Free energy of a four-state model with exclusions on the square lattice

Each site of the infinite square lattice is in one of the states a, b, c, d. Nearest neighbours may not form the pairs bc, bd, cd or dd, in either order. The states have activities (1, 2, 1, 3). Bound κ = lim Z^(1/N), where Z sums these weights on a rectangle of N sites with free boundaries. The free energy per site is −kT ln κ.

Bounds are rounded outwards (lower ones down, upper ones up). Gaps and percentages come from the printed numbers.

Let λₙ and μₙ be the growth factors of Z per row on an open strip and on a cylinder, with rows of n sites. Building Z column by column instead uses a matrix S that is symmetric, because the weights are mirror symmetric. Rayleigh's principle for S, with half of a strip as trial vector, gives κ^(n−m) ≥ λₙ/λₘ for odd m < n, and tr Sⁿ gives κⁿ ≤ μₙ for even n (Calkin–Wilf).

Each growth factor is the top eigenvalue of a transfer matrix T. Rows equivalent under spatial symmetry form one class. Entry (i, j) sums the weights of all rows of class j that can follow one of class i. Rows that are forbidden, or that nothing can follow, are left out.

Strip of 1, on a, b, c, d: T = [1 2 1 3; 1 2 0 0; 1 0 1 0; 1 0 0 0] has the characteristic factor x⁴ − 4x³ − x² + 11x − 6, so λ₁ ≈ 3.5399.
Strip of 2, on aa, ab, ac, ad, bb, cc: T = [1 4 2 6 4 1; 1 4 1 3 4 0; 1 2 2 3 0 1; 1 2 1 3 0 0; 1 4 0 0 4 0; 1 0 2 0 0 1] maps (29, 24, 14, 12, 19, 6) to (307, 251, 147, 127, 201, 63), so 251/24 ≤ λ₂ ≤ 307/29. Numerically, λ₂ ≈ 10.528. Closing it changes nothing, so μ₂ = λ₂.
Strip of 3, on aaa, aab, aac, aad, aba, abb, aca, acc, ada, bab, bac, bad, bbb, cac, cad, ccc, dad: T = [1 4 2 6 2 8 1 2 3 4 4 12 8 1 6 1 9; 1 4 1 3 2 8 1 1 3 4 2 6 8 0 0 0 0; 1 2 2 3 2 4 1 2 3 0 2 0 0 1 3 1 0; 1 2 1 3 2 4 1 1 3 0 0 0 0 0 0 0 0; 1 4 2 6 2 8 0 0 0 4 4 12 8 1 6 0 9; 1 4 1 3 2 8 0 0 0 4 2 6 8 0 0 0 0; 1 4 2 6 0 0 1 2 0 4 4 12 0 1 6 1 9; 1 2 2 3 0 0 1 2 0 0 2 0 0 1 3 1 0; 1 4 2 6 0 0 0 0 0 4 4 12 0 1 6 0 9; 1 4 0 0 2 8 1 0 3 4 0 0 8 0 0 0 0; 1 2 1 0 2 4 1 1 3 0 2 0 0 0 0 0 0; 1 2 0 0 2 4 1 0 3 0 0 0 0 0 0 0 0; 1 4 0 0 2 8 0 0 0 4 0 0 8 0 0 0 0; 1 0 2 0 2 0 1 2 3 0 0 0 0 1 0 1 0; 1 0 1 0 2 0 1 1 3 0 0 0 0 0 0 0 0; 1 0 2 0 0 0 1 2 0 0 0 0 0 1 0 1 0; 1 0 0 0 2 0 1 0 3 0 0 0 0 0 0 0 0] maps (50, 39, 21, 17, 46, 36, 28, 11, 27, 33, 17, 15, 30, 10, 9, 5, 8) to (1622, 1274, 664, 556, 1486, 1154, 921, 347, 866, 1067, 539, 473, 958, 330, 283, 157, 251), so 251/8 ≤ λ₃ ≤ 330/10. Numerically, λ₃ ≈ 32.168.
Cylinder of 3, on aaa, aab, aac, aad, abb, acc, bbb, ccc: T = [1 6 3 9 12 3 8 1; 1 6 2 6 12 1 8 0; 1 4 3 6 4 3 0 1; 1 4 2 6 4 1 0 0; 1 6 1 3 12 0 8 0; 1 2 3 3 0 3 0 1; 1 6 0 0 12 0 8 0; 1 0 3 0 0 3 0 1] maps (57, 53, 25, 23, 49, 12, 46, 6) to (1655, 1531, 720, 665, 1425, 349, 1331, 174), so 720/25 ≤ μ₃ ≤ 349/12. Numerically, μ₃ ≈ 28.982.
Cylinder of 4, on aaaa, aaab, aaac, aaad, aabb, aacc, abab, abac, abad, abbb, acac, acad, accc, adad, bbbb, cccc: T = [1 8 4 12 16 4 8 8 24 32 2 12 4 18 16 1; 1 8 3 9 16 2 8 6 18 32 1 6 1 9 16 0; 1 6 4 9 8 4 4 6 12 8 2 9 4 9 0 1; 1 6 3 9 8 2 4 4 12 8 1 6 1 9 0 0; 1 8 2 6 16 1 8 4 12 32 0 0 0 0 16 0; 1 4 4 6 4 4 0 4 0 0 2 6 4 0 0 1; 1 8 2 6 16 0 8 4 12 32 1 6 0 9 16 0; 1 6 3 6 8 2 4 6 12 8 1 6 1 9 0 0; 1 6 2 6 8 0 4 4 12 8 1 6 0 9 0 0; 1 8 1 3 16 0 8 2 6 32 0 0 0 0 16 0; 1 4 4 6 0 4 4 4 12 0 2 6 4 9 0 1; 1 4 3 6 0 2 4 4 12 0 1 6 1 9 0 0; 1 2 4 3 0 4 0 2 0 0 2 3 4 0 0 1; 1 4 2 6 0 0 4 4 12 0 1 6 0 9 0 0; 1 8 0 0 16 0 8 0 0 32 0 0 0 0 16 0; 1 0 4 0 0 4 0 0 0 0 2 0 4 0 0 1] maps (79, 71, 36, 33, 63, 15, 66, 33, 31, 58, 21, 20, 8, 19, 54, 4) to (7171, 6414, 3237, 2996, 5692, 1347, 5989, 2963, 2823, 5290, 1902, 1787, 728, 1713, 4903, 361), so 1787/20 ≤ μ₄ ≤ 5290/58. Numerically, μ₄ ≈ 90.732.

Each eigenvalue lies between a Rayleigh quotient and the largest ratio (Tv)ᵢ/vᵢ of a positive vector (Collatz–Wielandt), and what follows uses those enclosures unrounded, or the exact values. The table takes the best m, and gives the least gap so far in ln κ over the estimated entropy, Δ ≈ 0.71 per site. The time at n = 5 includes finding μ₅.
n | m | κ ≥ | κ ≤ | gap/Δ | time
2 | 1 | 2.9740 | 3.2447 | 12% | <0.01 s
3 | 1 | 3.0144 | – | 10% | <0.01 s
4 | 3 | 3.0656 | 3.0864 | 0.95% | <0.01 s
5 | 3 | 3.0687 | – | 0.81% | 0.02 s
6 | 5 | 3.0742 | 3.0770 | 0.13% | 0.07 s
7 | 5 | 3.0747 | – | 0.11% | 0.06 s
8 | 7 | 3.07562 | 3.07603 | 0.019% | 2 s
9 | 7 | 3.07571 | – | 0.015% | 1 s

Parity matters here: μ₃^(1/3) = 3.0717 is below κ. The trial vector may also weight the states a, b, c, d along each side of the strip: (9, 8, 4, 4) lifts λ₂/λ₁ from 2.9740 to 3.0740, and (2, 2, 1, 1) lifts √(λ₅/λ₃) from 3.06874 to 3.07584.

Altogether 3.07584 ≤ κ ≤ 3.07603, so 1.123578 ≤ ln κ ≤ 1.123640. Averaging each interaction independently, like Pauling, gives κ ≈ 7 × (18/49)² = 0.94461, whose logarithm lies 166% of Δ below the lower bound.